Quantum energy of scalar vibrations on a three-dimensional net with coordination 5 and 7 at T = 1/4

The infinite net has sites A, B, C and D in each cell (r₁,r₂,r₃). The bonds are A–B, A–B(1,0,0), A–B(0,0,−1), A–C, A–C(1,0,0), A–C(0,0,−1), A–C(1,0,−1), B–D, B–D(1,0,0), B–D(0,0,−1), B–D(1,0,−1), C–D(0,1,0) and their translates, where a bare letter means cell 0. Each site has one displacement u, with mass 4 on A, B and 1 on C, D and a pinning energy (1/2)u². Bonds have energy ½κ(u − u′)², with κ = 1 on every bond. With ħ and Boltzmann's constant 1, bound W, the excess of the quantum over the classical mean energy per mode.

Bounds are rounded outwards (lower ones down, upper ones up), and the gaps between them come from the printed numbers.

W is the mean of g = T(y coth y − 1), y = 2√x, over the eigenvalues x = ω² of D, the matrix of force constants with each row divided by the mass of its site. As a sum of 2Tx/(x + ν²) over Matsubara frequencies ν, g(x) has derivatives of alternating sign. The absolute entries of D map the site weights (1, 1, 4, 4) to (27/4, 27/4, 32, 32), at most 8 times as much, so x ≤ 8, and pinning gives x ≥ 1/4.

Each of the two sites A and B has three springs to mass 4 and four springs to mass 1, so Dᵢᵢ = 2 and (D²)ᵢᵢ = 2² + 3×1/16 + 4×1/4 = 83/16.
Each of the two sites C and D has four springs to mass 4 and one spring to mass 1, so Dᵢᵢ = 6 and (D²)ᵢᵢ = 6² + 4×1/4 + 1 = 38.

For k = 0, 1, …, the moments mₖ = ⟨xᵏ⟩ begin 1, 4, 691/32, 2137/16, 448367/512, 1513499/256, 332937181/8192. The means of (8 − x)xᵏ begin 4, 333/32, 627/16, 98705/512, 279969/256, 54518563/8192. Those of (x − 1/4)xᵏ begin 15/4, 659/32, 16405/128, 431271/512, 11659625/2048, 320829189/8192, and with both factors 301/32, 4683/128, 93689/512, 2141047/2048.

A Gauss, Radau or Lobatto rule replaces the spectrum by a few weighted nodes with the same moments up to order K, fixing none, one or both ends of x's range as nodes. The others are the roots of a polynomial that is orthogonal under the weight which vanishes at those ends. The rule integrates a Hermite interpolant of g, whose remainder has one sign, so rules with a node at 1/4 give lower bounds and the others upper bounds.
K = 1: Lobatto gives (16/31) g(1/4) + (15/31) g(8) ≈ 0.040 + 0.563, so W ≥ 0.603.
   Gauss gives g(4), so W ≤ 0.751.
K = 2: Radau gives (179/629) g(1/4) + (450/629) g(659/120) ≈ 0.0223 + 0.6596, so W ≥ 0.681.
   Radau gives (512/691) g(333/128) + (179/691) g(8) ≈ 0.414 + 0.302, so W ≤ 0.716.
K = 3: Lobatto gives 0.1826 g(1/4) + 0.628752 g(669/172) + 0.188598 g(8) ≈ 0.01429 + 0.46329 + 0.21957, so W ≥ 0.6971.
   Gauss, from the roots of 5728x² − 48320x + 69591, gives 0.54587 g(1.8428) + 0.45413 g(6.5930) ≈ 0.23730 + 0.46954, so W ≤ 0.7069.
K = 4: Radau, from the roots of 231476x² − 2127235x + 3770891, gives 0.08003 g(1/4) + 0.51627 g(2.3988) + 0.4037 g(6.791) ≈ 0.00626 + 0.27237 + 0.42512, so W ≥ 0.7037.
   Radau, from the roots of 793968x² − 5952928x + 7708509, gives 0.48942 g(1.6644) + 0.4150 g(5.833) + 0.09556 g(8) ≈ 0.1970 + 0.3975 + 0.1113, so W ≤ 0.7058.

Gaps are relative to the last row's midpoint, W ≈ 0.705, and K = 9 is skipped.
K | W ≥ | W ≤ | gap/W
5 | 0.70478 | 0.70535 | 0.081%
6 | 0.70509 | 0.70525 | 0.023%
7 | 0.705121 | 0.705167 | 0.0065%
8 | 0.705147 | 0.705160 | 0.0018%
10 | 0.70515619 | 0.70515714 | 0.00013%
11 | 0.70515644 | 0.70515675 | 4.4×10⁻⁵%
These rules and 16 exact moments took 0.2 s. The Wigner–Kirkwood series begins 4/3 − 691/360 + 4274/945 − 448367/37800 ≈ −7.925, with growing terms. At K = 8, knowing only x ≤ 16 gives W ≤ 0.705164, and having no ceiling W ≤ 0.705167, which multiply the gap by 1.3 and 1.5. A floor of 0 in place of 1/4 gives W ≥ 0.705144, which multiplies it by 1.2.

Taking diagonal elements on B alone, with moments 1, 2, 83/16, 153/8, 24791/256, 75331/128, …, bounds its kinetic energy per coordinate: 0.348406942 ≤ ⟨p²/2m⟩ ≤ 0.348407036, where classically it is 1/8.